Can one electron bind four equal nuclei as a regular tetrahedron? Bounding the critical charge with a few certificates

An electron moves around these fixed nuclei, whose positions in bohr are R times these (x, y, z):
  1: charge 1 at (0.5, 0, 0.35)
  2: charge 1 at (0, 0.5, −0.35)
  3: charge 1 at (0, −0.5, −0.35)
  4: charge 1 at (−0.5, 0, 0.35)
E(R) is the ground-state energy. In atomic units, without the constant repulsion between the nuclei, H = −∇²/2 + V, where V is the sum over the nuclei of −(charge)/(distance from the nucleus). Write Δ for ∇².

The nuclei repel with an energy C/R, where C, the sum of their inverse distances at R = 1, is just over 6.02. If every nucleus has charge Z ≤ 2 instead, and all distances are divided by Z, the total energy is Z²(E(R) + ZC/R). An atom and bare nuclei far apart have −Z²/2. So the shape is bound only if
  ZC < −R(E(R) + 1/2).
Variational calculations with many Gaussians find the right side largest near R = 2.8, where E ≈ −1.8371 makes it 3.744 (computed). So the condition can be met up to about Z = 0.622. The task is to prove, without a basis set, that the right side is at most K = 3.86 for every R up to 10.

A few values of R are enough. With lengths in units of R, R²H is the kinetic energy plus R times a fixed potential, so R²E(R) is a minimum of linear functions of R. It is therefore concave, and lies above its chords. It is 0 at R = 0. The claim is that it lies above the parabola −R²/2 − KR. If a proved bound E ≥ e puts it above by a margin
  m = R²(1/2 + e) + KR,
call √(2m) that point's radius. The chord between two points R₁ < R₂ stays above the parabola if R₂ − R₁ is at most the sum of their radii, since the tangent from each point touches the parabola one radius away. So it is enough to cover the range from 0 to 10 with intervals of these radii, the last of them centred at 10 or beyond.

The local energy of φ = exp(−S) is
  W = Hφ/φ = V + ΔS/2 − |∇S|²/2.
For any state ψ, integration by parts gives ⟨ψ|H − W|ψ⟩ = ∫|∇ψ − ψ∇φ/φ|²/2 ≥ 0, so E ≥ inf W (Barta's inequality). Here S must be finite inside the region. It may have cusps, but no kink across a surface, which would add a delta function to W. “Proved” means that W ≥ the bound was verified for all configurations by interval arithmetic on boxes, with 1/r as a coordinate far away, and with each pole bounded through its coefficient. Proved bounds on E, and their radii, are rounded down.

Terms that are alike share a coefficient, and are written as sums:
  Σ is over all the nuclei
  Σ_K is over the pairs (1, 2), (1, 3), (1, 4), (2, 3), (2, 4) and (3, 4), 0.99R apart
Inside a sum, a is the electron's distance from the first nucleus and b from the second. So |∇a| = 1 and Δa = 2/a, and c = ∇a·∇b is the cosine of the angle between the directions to the two nuclei. Also r² = x² + y² + z².

Each new term in S comes from a scan of simple ones, with constants sized from the charges and the variational calculation at that R. Every candidate in turn is added, with all the coefficients roughly optimized, and one is picked by how much of the gap to the computed E it closes, with a penalty for its length. The other candidates shown are sampled afterwards, favouring those that gain, but leaving out any that beat it or nearly tie.

Round 1. Try R = 0.8. There E ≈ −4.17 (computed), which would allow a radius of 1.2. With only the term Σ(a), S loses too much of the margin. Try about 15 candidates for another term, including these:
  term | best bound | radius
  ln(Σ(exp(−a))) | −4.28 | 1.2
  ln(Σ(1/(1 + a))) | −4.72 | 0.88
Keep ln(Σ(exp(−a))).
With S = 0.02 Σ(a) − 2.5 ln(Σ(exp(−a))), E ≥ −4.3 is proved.
So m = 0.8²(1/2 − 4.3) + 3.86×0.8 ≈ 0.656, and the radius is at least 1.14, which reaches from 0 to 1.94. The intervals now reach R = 1.94.

Round 2. Step beyond the intervals by about the last radius, and try R = 3. There E ≈ −1.745 (computed), which would allow a radius of 0.87. The terms so far give at best −1.828 (computed), which loses too much of the margin. Try about 45 candidates for another term, including these:
  term | best bound | radius
  Σ_K((a − b)⁴) | −1.770 | 0.55
  ln(Σ(exp(−2a))) | −1.788 | none
  Σ(ln(1 + a)) | −1.821 | none
  ln(5 + r²) | −1.820 | none
Keep Σ_K((a − b)⁴). That is still too low, so try about 55 candidates for another term, including these:
  term | best bound | radius
  ln(Σ(1/(0.5 + a)²)) | −1.7638 | 0.64
  Σ(√(5 + a²)) | −1.7568 | 0.73
  Σ_K(1/(a + b)) | −1.7602 | 0.69
Keep Σ(√(5 + a²)).
With S = 0.07 Σ(a) − 0.88 ln(Σ(exp(−a))) − 0.0006 Σ_K((a − b)⁴) + 0.14 Σ(√(5 + a²)), E ≥ −1.758 is proved.
So m = 3²(1/2 − 1.758) + 3.86×3 ≈ 0.258, and the radius is at least 0.71, which reaches from 2.29 to 3.71. That leaves a hole between 1.94 and 2.29.

Round 3. Try R = 2.1, inside the hole. There E ≈ −2.266 (computed), which would allow a radius of 0.80.
With S = 0.07 Σ(a) − 1.17 ln(Σ(exp(−a))) − 0.001 Σ_K((a − b)⁴) + 0.14 Σ(√(5 + a²)), E ≥ −2.277 is proved.
So m = 2.1²(1/2 − 2.277) + 3.86×2.1 ≈ 0.269, and the radius is at least 0.73, which reaches from 1.37 to 2.83. The intervals now reach R = 3.71.

Round 4. Step beyond the intervals by about the last radius, and try R = 4.3. There E ≈ −1.332 (computed), which would allow a radius of 1.6.
With S = 0.1 Σ(a) − 0.7 ln(Σ(exp(−a))) − 0.0003 Σ_K((a − b)⁴) + 0.08 Σ(√(5 + a²)), E ≥ −1.361 is proved.
So m = 4.3²(1/2 − 1.361) + 3.86×4.3 ≈ 0.678, and the radius is at least 1.16, which reaches from 3.14 to 5.46. The intervals now reach R = 5.46.

Round 5. Step beyond the intervals by about the last radius, and try R = 6.5. There E ≈ −0.999 (computed), which would allow a radius of 2.8.
With S = 0.08 Σ(a) − 0.68 ln(Σ(exp(−a))) − 0.0001 Σ_K((a − b)⁴) + 0.06 Σ(√(5 + a²)), E ≥ −1.046 is proved.
So m = 6.5²(1/2 − 1.046) + 3.86×6.5 ≈ 2.022, and the radius is at least 2.01, which reaches from 4.49 to 8.51. The intervals now reach R = 8.51.

Round 6. The end of the range needs a certificate of its own, so try R = 10. There E ≈ −0.804 (computed), which would allow a radius of 4.0.
With S = 0.056 Σ(a) − 0.74 ln(Σ(exp(−a))) − 0.00002 Σ_K((a − b)⁴) + 0.04 Σ(√(5 + a²)), E ≥ −0.844 is proved.
So m = 10²(1/2 − 0.844) + 3.86×10 ≈ 4.20, and the radius is at least 2.89, which reaches from 7.11 to 12.89. The intervals now reach R = 12.89.

These 6 certificates prove E(R) ≥ −1/2 − 3.86/R for all R ≤ 10. So at none of those sizes can one electron bind this shape if 0.642 ≤ Z ≤ 2, where the lower end is just over K/C. In particular, H₄³⁺ is not bound in this shape at any of these sizes.